²²Ne in Elliott's model with Majorana exchange, spin–orbit coupling and pairing: Casimir bounds

²²Ne is modelled as two protons and four neutrons in the sd shell, a finite basis of six oscillator orbitals, outside ¹⁶O. In MeV,
H = −0.05 Q·Q − M − Σl·s − 0.4 P,
where Q = Σ √(16π/5) r²Y₂ is Elliott's quadrupole operator within the shell (oscillator length 1), M sums the exchange of positions over all pairs, Σl·s is the spin–orbit coupling, and P is isovector pairing, which has the eigenvalue 6 on one fully coherent L = S = 0 pair. Bound the ground-state energy E.

Bounds are rounded outwards (lower ones down, upper ones up). Gaps come from the printed numbers.

E is at least the sum of the terms' separate minima, which group theory bounds. Q·Q = 4C − 3L(L + 1) ≤ 4C, with the SU(3) Casimir C = λ² + μ² + λμ + 3λ + 3μ. The orbital symmetry is a Young diagram of 6 boxes, with at most four columns (for the four spin–isospin states), the first two holding at least 4. Its greatest C comes from giving its rows to orbitals (n_z, n_x, n_y) in an extreme order, with λ = Σ(n_z − n_x) and μ = Σ(n_x − n_y). For [4 2],
4·(2,0,0) + 2·(1,1,0) = (10, 2, 0), so (λ, μ) = (8, 2) and C = 114.
M is fixed by the diagram, as pairs in a row minus pairs in a column: 7 − 2 = 5.
The best eight of the nine diagrams are:
diagram | quanta | (λ, μ) | C | M | −0.2 C − M
[4 2] | (10, 2, 0) | (8, 2) | 114 | 5 | −27.8
[4 1 1] | 4·(2,0,0) + (1,1,0) + (1,0,1) = (10, 1, 1) | (9, 0) | 108 | 3 | −24.6
[3 3] | 3·(2,0,0) + 3·(1,1,0) = (9, 3, 0) | (6, 3) | 90 | 3 | −21
[3 2 1] | 3·(2,0,0) + 2·(1,1,0) + (1,0,1) = (9, 2, 1) | (7, 1) | 81 | 0 | −16.2
[3 1 1 1] | 3·(2,0,0) + (1,1,0) + (1,0,1) + (0,2,0) = (8, 3, 1) | (5, 2) | 60 | −3 | −9
[2 2 2] | 2·(2,0,0) + 2·(1,1,0) + 2·(1,0,1) = (8, 2, 2) | (6, 0) | 54 | −3 | −7.8
[2 2 1 1] | 2·(2,0,0) + 2·(1,1,0) + (1,0,1) + (0,2,0) = (7, 4, 1) | (3, 3) | 45 | −5 | −4
[2 1 1 1 1] | 2·(2,0,0) + (1,1,0) + (1,0,1) + (0,2,0) + (0,1,1) = (6, 4, 2) | (2, 2) | 24 | −9 | 4.2

Next, l·s is 1 in d5/2, 0 in s1/2 and −3/2 in d3/2. Filling in that order with protons and with neutrons, Σl·s ≤ [2·1] + [4·1] = 6. The SO(5) quasi-spin Casimir gives P = (6 − v)(24 − v)/8 + [t(t + 1) − T(T + 1)]/2, when v nucleons of isospin t are unpaired. For T ≥ 1, its greatest values are 17 at (v, t, T) = (0, 0, 1), 12 at (0, 0, 3), 11 at (2, 1, 1), 9 at (2, 1, 2) and 8 at (2, 0, 2). Together, E ≥ −27.8 − 1·6 − 0.4·17 = −40.6 MeV.

The density-matrix conditions DQG (⟨O†O⟩ ≥ 0 for O quadratic in the nucleon operators) and T1, T2 (⟨O†O + OO†⟩ ≥ 0 for cubic O), averaged over isospin with ⟨T²⟩ ≥ 2, treat the terms together. The caps Q·Q ≤ 456, M ≤ 5, Σl·s ≤ 6 and P ≤ 17 can be added to them. Gaps to the best upper bound are shares of the quadrupole energy's cap, 22.8 MeV, and the relaxations' means are uncertified.
method | bound | gap | ⟨Q·Q⟩ | ⟨M⟩ | ⟨Σl·s⟩ | ⟨P⟩ | time
separate minima | ≥ −40.60 | 37% | – | – | – | – | –
DQG | ≥ −38.84 | 29% | 494.41 | 6.14 | 1.48 | 16.23 | 80 ms
DQG, caps | ≥ −37.14 | 22% | 456.00 | 5.00 | 3.20 | 15.31 | 80 ms
DQG, T1, T2 | ≥ −34.69 | 11% | 467.01 | 5.51 | 1.33 | 11.23 | 0.6 s
DQG, T1, T2, caps | ≥ −34.42 | 9.9% | 456.00 | 5.00 | 1.95 | 11.66 | 0.6 s
Hartree–Fock | ≤ −27.27 | – | 388.96 | 4.60 | 1.62 | 4.00 | 0.1 s
diagonalization | ≤ −32.17 | – | 435.00 | 4.70 | 1.69 | 10.09 | 0.1 s

The DQG optimum exceeds Q·Q's cap by 38.41 and M's cap by 1.14. Adding one cap alone raises its bound to −37.58 for Q·Q and −37.31 for M, and the others change nothing to these digits. With T1 and T2, the optimum exceeds Q·Q's cap by 11.01 and M's cap by 0.51. In the best trial state, the terms fall short of their caps by 0.05·(456 − 435.00) ≈ 1.05 MeV (Q·Q), 1·(5 − 4.70) ≈ 0.30 MeV (M), 1·(6 − 1.69) ≈ 4.31 MeV (Σl·s) and 0.4·(17 − 10.09) ≈ 2.76 MeV (P). In all, −34.42 ≤ E ≤ −32.17 MeV, with the lower bound from the row for DQG, T1, T2 and caps, whose own certificate isn't printed. Since no other term can pass its cap, the ground state has ⟨Q·Q⟩ ≥ (32.17 − 1·5 − 1·6 − 0.4·17)/0.05 ≥ 287.